Quantum free energy of a triple well at T = 1/3

With ħ and Boltzmann's constant 1, H = p²/2 + V on the whole line, and V = x⁶ − 4x⁴ + 4x². Bound F = −T ln Z, where Z = tr e^(−H/T).

Bounds are rounded outwards (lower ones down, upper ones up), and the gaps between them come from the printed numbers, unless stated otherwise.

Take a Gaussian state centred at 0 with variances 1/3 in x and 7/9 in p. By Wick, ⟨x⁶⟩ = 5/9, ⟨x⁴⟩ = 1/3 and ⟨x²⟩ = 1/3, so ⟨H⟩ = 7/18 + 5/9 − 4/3 + 4/3 = 17/18. The variances' product is (n + ½)² = 7/27, and that Bose occupation n gives the entropy S = (n + 1)ln(n + 1) − n ln n ≈ 0.0523. Any state has ⟨H⟩ − TS ≥ F (Gibbs–Bogoliubov), so F ≤ 0.9271.

Oscillator states |n⟩ of frequency 3/2 have ⟨H⟩ = (20/27)n³ − (14/9)n² + (241/108)n + 67/72, whose lowest values are 0.931, 2.347, 5.097, 13.625, 32.375. By Peierls's inequality their Boltzmann factors sum to at most Z, so all those with n ≤ 39 together give F ≤ 0.9259.

From below, V = (163/1600)x² − 6561/32000 + P with P = (x² + 1/20)(x² − 81/40)² ≥ 0. Dropping P lowers every level, and leaves a harmonic well with floor −6561/32000 and ω² = 163/800. The floor plus T ln(2 sinh(ω/2T)), about −0.20503 + 0.12615, gives F ≥ −0.0789.

Golden–Thompson, tr e^(A+B) ≤ tr e^A e^B, puts F above its classical value: Z ≤ √(T/2π) ∫e^(−V/T). The first factor is 0.2303, and interval arithmetic puts the integral at most 1.1207, so F ≥ 0.4514. Keeping ω²x²/2 with the kinetic energy, for ω = 2/3, Mehler's kernel gives Z ≤ √(ω/(2π sinh(ω/T))) ∫exp((κx² − V)/T) with κ = ω²/2 − Tω tanh(ω/2T) ≈ 0.05298. The first factor is 0.1710, and with κ unrounded the integral is at most 1.3226, so F ≥ 0.4954.

Jensen's inequality for paths about their centroid (Feynman–Hibbs) smears V with variance 1/(12T) = 1/4 into x⁶ − (1/4)x⁴ + (13/16)x² + 31/64. The same formula then bounds Z from below, with an integral of at least 0.24576, so F ≤ 0.9573. Binding paths to their centroid with frequency ω = 3/2 (Feynman–Kleinert) cuts the variance to v = (T/ω²)(u coth u − 1) ≈ 0.19267, where u = ω/2T, and adds T ln(sinh u/u) − ω²v/2 ≈ 0.0282. The potential is then about x⁶ − 1.110x⁴ + 1.046x² + 0.4607. Unrounded, it gives an integral of at least 0.278228, so F ≤ 0.9159.

Another split, picked for its gap in a larger basis, is V = (5/3)x² − 98/27 + P with P = (x² + 2/3)(x² − 7/3)². Now keep P, and let Π project on the harmonic well's lowest states. The levels of ΠHΠ bound F from above. Replacing P by the smaller PΠ(ΠPΠ)⁻¹ΠP (Bazley–Fox) bounds it from below, and changes only finitely many harmonic levels, so the rest sum exactly. Gaps are relative to the estimated mean energy above V's minimum, Δ ≈ 0.913.
states | F ≥ | F ≤ | gap/Δ | time
2 | 0.553 | 0.955 | 44% | <0.01 s
4 | 0.736 | 0.915 | 20% | <0.01 s
6 | 0.833 | 0.907 | 8.1% | <0.01 s
8 | 0.838 | 0.884 | 5.0% | <0.01 s
12 | 0.8552 | 0.8634 | 0.90% | <0.01 s
16 | 0.8568 | 0.8593 | 0.27% | <0.01 s
24 | 0.85796 | 0.85821 | 0.027% | <0.01 s
32 | 0.858083 | 0.858114 | 0.0034% | <0.01 s
With 16 states the first levels lie in [0.869, 0.872], [1.95, 1.97], [3.16, 3.20], [5.47, 5.54], [8.18, 8.36]. With the first split, 12 states would leave an unrounded gap of 63% of Δ.

These are the bounds on F over a range of temperatures, with each simple method's parameters chosen anew.
T | harmonic: F ≥ | classical: F ≥ | Mehler: F ≥ | 32 states | Gaussian: F ≤ | Peierls: F ≤ | Hibbs: F ≤ | Kleinert: F ≤
4/3 | −1.323 | −0.067 | −0.027 | [0.199, 0.200] | 0.504 | 0.431 | 0.246 | 0.238
2/3 | −0.418 | 0.405 | 0.447 | [0.733, 0.734] | 0.861 | 0.854 | 0.807 | 0.794
1/3 | −0.079 | 0.451 | 0.495 | [0.858, 0.859] | 0.928 | 0.926 | 0.958 | 0.916
1/6 | 0.030 | 0.350 | 0.394 | [0.870, 0.871] | 0.931 | 0.931 | 1.336 | 0.929
1/12 | 0.058 | 0.234 | 0.281 | [0.871, 0.872] | 0.931 | 0.931 | 7.371 | 0.930